Sum-rule bounds on the π polarizability of NH₂CHCHNH₂

C₂H₆N₂ is the planar all-trans zigzag NH₂–CH–CH–NH₂, numbered 1 to 4 in that order. Its chain bonds lie in the yz plane at ±30° to +y, with the even atoms towards +z, and all its angles are 120°. Its bonds, and their symmetric copies, are N1–C2 = 1.40, C2–C3 = 1.36, N–H = 1.01 and C–H = 1.09 Å. Ĥ is the Coulomb Hamiltonian of 6 π electrons (26 more are frozen) in 4 orbitals: π₁² π₂² π₃² of Hartree–Fock (RHF) in cc-pVDZ, and the virtual π combination closest to the STO-3G space. Its rounded integrals define a finite-basis problem, not the continuum one. Energies are in Eh, with totals counted from E(RHF) = −188.085 Eh. The Fock levels are π₁ −0.490 (26% each on N1 and N4), π₂ −0.424 (45% each on N1 and N4), π₃ −0.234 (26% each on C2 and C3) and π₄ 0.346 (45% each on C2 and C3). Percentages are uncertified weights of orbitals on atoms and, below, of vectors in excitations i → a of the RHF determinant (only the largest are listed).

ψ is the lowest of 6 ¹Ag states (in C₂h). An excited state n, at ω above it, has strength s = |⟨n|Y|ψ⟩|², where Y sums the electrons' coordinates. Bound α_yy = 2Σs/ω, and likewise α_zz, in atomic units, from the sums m_k = Σsωᵏ, which are expectation values in ψ, and a sharp floor under ω. Bounds are rounded outwards. Widths are taken from the printed bounds; other table entries, intermediate steps and diagnostics use unrounded values.

Y takes ψ into 4 excited ¹Bu states, as 97% π₃ → π₄. The lowest (95% π₃ → π₄) has ω ≥ Δ = 0.398. Both ψ and Δ come from an untimed diagonalization, and are then verified. The sums are m₀ = 2.79194, m₁ = 1.11469, m₂ = 0.445693 and m₃ = 0.178942. Putting every ω at Δ gives Unsöld's α_yy ≤ 2m₀/Δ = 5.5839/0.398 ≈ 14.1. The mean is a₁ = m₁/m₀ = 0.39925, so by convexity α_yy ≥ 5.5839/0.39925 ≈ 13.985. With the variance b₁² = m₂/m₀ − a₁² ≈ 0.00023, the worst case is a 2×2 matrix with elements a₁, b₁ and a* that has one level at Δ. That needs a* = 0.398 + 0.00023/(0.39925 − 0.398) ≈ 0.58, so α_yy ≤ 5.5839/(0.39925 − 0.00023/0.5842) ≈ 14.000. From m₃ the true element is a₂ ≈ 1.133, and 5.5839/(0.39925 − 0.00023/1.133) ≈ 13.9930 is a lower bound again. In general the sums through m_2k fix k Lanczos steps, and α_yy = 2m₀/(a₁ − b₁²/(a₂ − b₂²/…)). As the derivatives of 1/ω alternate in sign, this is too low when cut off after a_k (Gauss), and too high when closed by the a* that puts a pole at Δ (Radau):
k | a_k | b_k | a* | α_yy ≥ | ≤ | width/middle
1 | 0.3993 | 0.01527 | 0.5842 | 13.985 | 14.000 | 0.11%
2 | 1.133 | 0.4740 | 0.8072 | 13.9930 | 13.9954 | 0.017%
3 | 1.020 | 0.09138 | 0.4373 | 13.9947 | 13.9949 | 0.0014%

The 3 steps take 0.3 ms. At k = 2, Gauss puts the rounded strengths 2.791 at 0.399 and 0.001 at 1.134, and Radau 2.749 at 0.398, 0.043 at 0.470 and 0.0004 at 1.472. The uncertified spectrum's main lines are 2.78 at 0.399 (95% π₃ → π₄). Radau's pole at Δ gives 99% of its bound, and the real level 99.8% of α_yy. The upper side has 25% of the unrounded slack. The oscillator strengths sum to 2m₁ = 2.23, against 6 active electrons.

Z takes ψ into 4 excited ¹Bu states, as 84% π₁ → π₄ and 15% π₃ → π₄. The lowest (95% π₃ → π₄) has ω ≥ Δ = 0.398. Here m₀ = 0.6653, so α_zz ≤ 1.331/0.398 ≈ 3.35, and then:
k | a_k | b_k | a* | α_zz ≥ | ≤ | width/middle
1 | 0.5826 | 0.06530 | 0.4211 | 2.284 | 2.325 | 1.8%
2 | 0.8317 | 0.4006 | 0.7888 | 2.3044 | 2.3111 | 0.29%
3 | 1.067 | 0.3988 | 0.9699 | 2.3089 | 2.3100 | 0.048%

By each table's last row, the difference α_yy − α_zz lies in [11.6847, 11.6860], and its sign is settled at k = 1. At a frequency ν < 0.398, 2/ω becomes 1/(ω − ν) + 1/(ω + ν). At k = 3, the ν² coefficient of α_yy lies in [87.9855, 87.9891], and α_yy(ν) in:
ν | k = 1 | k = 2 | k = 3
0.12 | [15.374, 15.397] | [15.3849, 15.3894] | [15.3879, 15.3881]
0.24 | [21.899, 21.976] | [21.928, 21.953] | [21.9429, 21.9442]
0.36 | [74.8, 76.8] | [75.3, 76.5] | [75.79, 75.98]

Changing C2–C3 from 1.36 Å, with new orbitals:
C2–C3 | Δ | m₀ | a₁ | b₁ | α_yy at k = 1 | at k = 3
1.20 Å | 0.456 | 2.398 | 0.4604 | 0.0319 | [10.418, 10.453] | [10.4507, 10.4509]
1.50 Å | 0.362 | 3.090 | 0.3627 | 0.0116 | [17.039, 17.051] | [17.0443, 17.0444]
1.60 Å | 0.343 | 3.265 | 0.3438 | 0.0147 | [18.994, 19.014] | [19.0089, 19.0091]

So α_yy rises at each step from 1.20 Å to 1.60 Å.